Temple and Lehmann bounds for a Cornell potential with a softened coupling for bottom–charm mesons in the s wave

In the continuum in three dimensions, H = −0.4∇² + V(r), in GeV and GeV⁻¹, for a reduced mass of 1.25, with V(r) = −0.6(1 − e^(−r))/r + 0.16r. Bound the lowest level E with ℓ = 0, using N-term polynomials in r times r e^(−0.8r) or in r² times r e^(−0.2r²) as reduced radial functions. Errors are relative to the kinetic energy.

Bounds are rounded outwards (lower ones down, upper ones up), and Temple's parameter ρ is rounded down. Errors and the gap come from the printed numbers.

Temple's bound, E ≥ ⟨H⟩ − σ²/(ρ − ⟨H⟩) with σ² = ⟨H²⟩ − ⟨H⟩², follows from (H − E)(H − ρ) ≥ 0. It needs a ρ above ⟨H⟩ and no higher than the rest of this sector's spectrum. Interval arithmetic shows V ≥ 0.9605 − 0.002388204/sinh²(0.27r) − 1.259073396 sech²(0.27r). That Pöschl–Teller potential, a constant plus 0.4[α²s(s − 1)/sinh²(αr) − α²b(b + 1) sech²(αr)] with α = 0.27, s = 0.91 and b = 6.09, adds 0.4[−α²(b − s − 2n)²] to that constant for n nodes. It therefore has its second level at 0.9605 + 0.4[−(0.27·3.18)²] ≈ 0.6656, so take ρ = 0.66. For reference, node counting gives 0.22574435 < E < 0.22574436, with a kinetic energy near 0.228. The tables give the N-term Ritz upper bound, that state's variance and Temple bound, and Lehmann's lower bound. Brackets give errors from the middle of the node count's interval.

For u = r e^(−0.8r), Hu/u = 0.04/r − 0.256 + 0.16r + 0.6e^(−r)/r. ⟨1/r⟩ = 4/5 = 0.8, ⟨r⟩ = 15/8 = 1.875 and ⟨e^(−r)/r⟩ = 256/845 ≈ 0.302959, so ⟨H⟩ ≈ 0.257775. The square is 0.0016/r² − 0.02048/r + 0.078336 − 0.08192r + 0.0256r² + 0.048e^(−r)/r² − 0.3072e^(−r)/r + 0.192e^(−r) + 0.36e^(−2r)/r², so ⟨H²⟩ ≈ 0.00205 − 0.01638 + 0.07834 − 0.15360 + 0.12000 + 0.03781 − 0.09307 + 0.04474 + 0.20480 ≈ 0.22469 and σ² ≈ 0.15824. Temple subtracts 0.15824/0.40222 ≈ 0.3934.
With u normalized and ru added, the matrices of 1, H and H² are S ≈ [[1, 1.875], [1.875, 4.6875]], H ≈ [[0.257775, 0.449827], [0.449827, 1.78009]] and G ≈ [[0.224685, −0.0480883], [−0.0480883, 1.1492]]. From the unrounded entries, Ritz's equation is λ² − 1.11066λ + 0.218896 ≈ 0. Lehmann's bound, the best Temple bound in the span, is the root below ρ of det(G − ρH − λ(H − ρS)), here λ² − 6.57093λ + 1.30818 ≈ 0.
N | Ritz | its σ² | its Temple bound | Lehmann
1 | 0.258 (14%) | 0.158 | −0.136 (159%) | −0.136 (159%)
2 | 0.257 (14%) | 0.1185 | −0.038 (116%) | 0.205 (9.1%)
3 | 0.2315 (2.5%) | 0.0101 | 0.207 (8.2%) | 0.2234 (1.0%)
4 | 0.22620 (0.20%) | 0.00427 | 0.2163 (4.1%) | 0.2239 (0.81%)
6 | 0.22593 (0.081%) | 0.00168 | 0.2220 (1.6%) | 0.22527 (0.21%)
8 | 0.2257465 (0.00094%) | 0.0000346 | 0.225666 (0.034%) | 0.225725 (0.0085%)
At N = 8 (0.1 s), the Ritz state's innermost 1% of probability carries 82% of σ², and its outermost 1% carries 7%. The node count's ρ = 0.692 would take Lehmann's bound to 0.2257383 (0.0027%).

For u = r e^(−0.2r²), Hu/u = −0.6/r + 0.48 + 0.16r − 0.064r² + 0.6e^(−r)/r. ⟨1/r⟩ = 0.4√10/√π ≈ 0.713650, ⟨r⟩ = √10/√π ≈ 1.78412, ⟨r²⟩ = 15/4 = 3.75 and ⟨e^(−r)/r⟩ ≈ 0.221269, so ⟨H⟩ ≈ 0.230031. The square is 0.36/r² − 0.576/r + 0.0384 + 0.2304r − 0.03584r² − 0.02048r³ + 0.004096r⁴ − 0.72e^(−r)/r² + 0.576e^(−r)/r + 0.192e^(−r) − 0.0768r e^(−r) + 0.36e^(−2r)/r², so ⟨H²⟩ ≈ 0.2880000 − 0.4110622 + 0.0384000 + 0.4110622 − 0.1344000 − 0.1826943 + 0.0960000 − 0.2836114 + 0.1274508 + 0.0414326 − 0.0217673 + 0.0889325 ≈ 0.057743 and σ² ≈ 0.004829. Temple subtracts 0.004829/0.4300 ≈ 0.01123.
Adding r²u gives S ≈ [[1, 3.75], [3.75, 23.4375]], H ≈ [[0.230031, 0.826882], [0.826882, 9.98645]] and G ≈ [[0.057743, 0.193357], [0.193357, 6.11495]]. From the unrounded entries, Ritz's equation is λ² − 0.978794λ + 0.172103 ≈ 0. Lehmann's is λ² − 1.22835λ + 0.221080 ≈ 0.
N | Ritz | its σ² | its Temple bound | Lehmann
1 | 0.2301 (1.9%) | 0.00483 | 0.2188 (3.0%) | 0.2188 (3.0%)
2 | 0.2298 (1.8%) | 0.00488 | 0.2184 (3.2%) | 0.2190 (3.0%)
3 | 0.226122 (0.17%) | 0.001051 | 0.2236 (0.94%) | 0.2239 (0.81%)
4 | 0.22604 (0.13%) | 0.000848 | 0.2240 (0.77%) | 0.2241 (0.72%)
6 | 0.225807 (0.027%) | 0.000296 | 0.22512 (0.27%) | 0.22515 (0.26%)
8 | 0.225767 (0.0099%) | 0.000142 | 0.22543 (0.14%) | 0.22544 (0.13%)
At N = 8 (1.9 s), the Ritz state's innermost 1% of probability carries 40% of σ², and its outermost 1% carries 7%.

With ρ = 0.66, the tables give at best 0.225725 ≤ E ≤ 0.2257465, a gap of 0.0094%.